Lower bounds from smaller clusters, for α K⁺ K⁻ π⁻

Four point charges move in continuous three-dimensional space, with H = Σ pᵢ²/2mᵢ + Σᵢ<ⱼ qᵢqⱼ/rᵢⱼ and ħ = 1. Particles 1 to 4 are α, K⁺, K⁻, π⁻, with charges +2, +1, −1, −1 and masses 35.28, 4.672, 4.672, 1.321 in muon masses, so that energies are in muonic hartree. Only Coulomb forces act, and nothing decays. E is the bottom of the spectrum, at zero total momentum. Labels such as 13 name groups of particles. Bound E by splitting H.

Bounds are rounded outwards (lower ones down, upper ones up), with each ν in the sums over pairs rounded down. Gaps, and percentages of them, come from the printed numbers.

If H is split into pieces, E is at least the sum of their ground energies. An attraction −g/r with kinetic energy νk²/2, where the momentum k is conjugate to the separation, has the ground energy −g²/(2ν). An isolated pair has ν = 1/mᵢ + 1/mⱼ:
attracting pairs | g | ν | energy alone
13 | 2 | 1/35.28 + 1/4.672 | −8.251
14 | 2 | 1/35.28 + 1/1.321 | −2.547
23 | 1 | 1/4.672 + 1/4.672 | −1.168
24 | 1 | 1/4.672 + 1/1.321 | −0.5149

Drop the repulsions (12, 34) and divide each particle's kinetic energy equally among its attractions. Rounded down, the pairs get ν₁₃ = 0.1211; ν₁₄ = 0.3926; ν₂₃ = 0.2140; ν₂₄ = 0.4855, so E ≥ −½[4/0.1211 + 4/0.3926 + 1/0.2140 + 1/0.4855] ≥ −24.976. Better, particle 1 gives all to 13; 2 gives all to 23; 3 gives all to 13; 4 gives 0.67 to 14 and 0.33 to 24. Then ν₁₃ = 0.2423; ν₁₄ = 0.5071; ν₂₃ = 0.2140; ν₂₄ = 0.2498, and E ≥ −½[4/0.2423 + 4/0.5071 + 1/0.2140 + 1/0.2498] ≥ −16.537.

At zero total momentum p₁ can be eliminated, and any combination Σcₙpₙ with cⱼ − cᵢ = 1 (and c₁ = 0) is conjugate to the separation of i and j. A semidefinite program picks
k₁₃ = 0.254p₂ + p₃ + 0.117p₄, ν₁₃ = 0.235
k₁₄ = 0.115p₂ + 0.017p₃ + p₄, ν₁₄ = 0.621
k₂₃ = −0.836p₂ + 0.164p₃ − 0.15p₄, ν₂₃ = 0.251
k₂₄ = −0.346p₂ − 0.015p₃ + 0.654p₄, ν₂₄ = 0.361
To three decimals, Σνk² is 0.242p₂² + 0.242p₃² + 0.784p₄² + 0.057p₂·p₃ + 0.056p₂·p₄ + 0.057p₃·p₄, and twice the kinetic energy is 0.242p₂² + 0.242p₃² + 0.785p₄² + 0.057p₂·p₃ + 0.057p₂·p₄ + 0.057p₃·p₄. Unrounded, the latter minus the former is positive semidefinite. So E ≥ −½[4/0.235 + 4/0.621 + 1/0.251 + 1/0.361] ≥ −15.109.

A triple can also keep part of a repulsion. Each takes a positive part of the kinetic form, which fixes its three ν (rounded here, with their shares of the isolated values; the rest of each is spent in triples that lack that pair). Its energy is at least inf (hφ)/φ for its Hamiltonian h and any φ > 0 (Barta). Here log φ is a polynomial of 255 terms in compactified distances, and Bernstein expansions verify the infimum. With optimized shares:
134: potential −1.06/r₁₃ − 1.24/r₁₄ + 1/r₃₄, with ν₁₃ = 0.1276 (53%), ν₁₄ = 0.2889 (37%), ν₃₄ = 0.3478 (36%). Its pair 13 alone would have −4.403, and the triple is above −4.5639.
123: potential −0.94/r₁₃ − 1/r₂₃ + 1/r₁₂, with ν₁₃ = 0.1148 (47%), ν₂₃ = 0.1914 (45%), ν₁₂ = 0.0389 (16%). Its pair 13 alone would have −3.848, and the triple is above −3.8652.
124: potential −0.76/r₁₄ − 1/r₂₄ + 1/r₁₂, with ν₁₄ = 0.4957 (63%), ν₂₄ = 0.8574 (88%), ν₁₂ = 0.1285 (53%). Its pair 24 alone would have −0.5832, and the triple is above −0.6047.
No attraction goes to 234. So E ≥ −4.5639 − 3.8652 − 0.6047 ≥ −9.034.

From above, 200 correlated Gaussians give E ≤ −8.954, in ball arithmetic. Relative to that energy:
pieces | E ≥ | gap | seconds
pairs, equal shares | −24.976 | 179% | –
pairs, tuned shares | −16.537 | 85% | –
pairs, mixed momenta | −15.109 | 69% | 0.03
triples | −9.034 | 0.89% | 68
Thus −9.034 ≤ E ≤ −8.954, from the row for triples. Triples close 99% of the gap that pairs leave.

The rest is uncertified. The triples' own trial energies add up to −8.999, so up to about 44% of their gap comes from bounding them, and the rest from the splitting. With the repulsions dropped, the best triples would give about −14.8. In the Gaussian state the repulsion is 0.598 (12) and 1.29 (34), or 31% of the pairs' gap of 6.155. Each triple's mean in that state exceeds its bound. The last column is the loss, relative to |E|, of the best splitting without that triple and its copies.
triple | mean | excess, over all copies | loss without it
134 | −4.5291 | 0.0348 | 20%
123 | −3.8411 | 0.0241 | 21%
124 | −0.5847 | 0.0200 | 10%

The relaxations' optimal ⟨1/r⟩, beside the Gaussian state's:
pairs | coupling | pairs' optimum | triples' optimum | Gaussians
12 | +2 | dropped | 0.43 | 0.299
13 | −2 | 8.51 | 8.2 | 8.19
14 | −2 | 3.22 | 1.3 | 1.37
23 | −1 | 3.98 | 0.46 | 0.299
24 | −1 | 2.77 | 0.60 | 0.367
34 | +1 | dropped | 1.2 | 1.29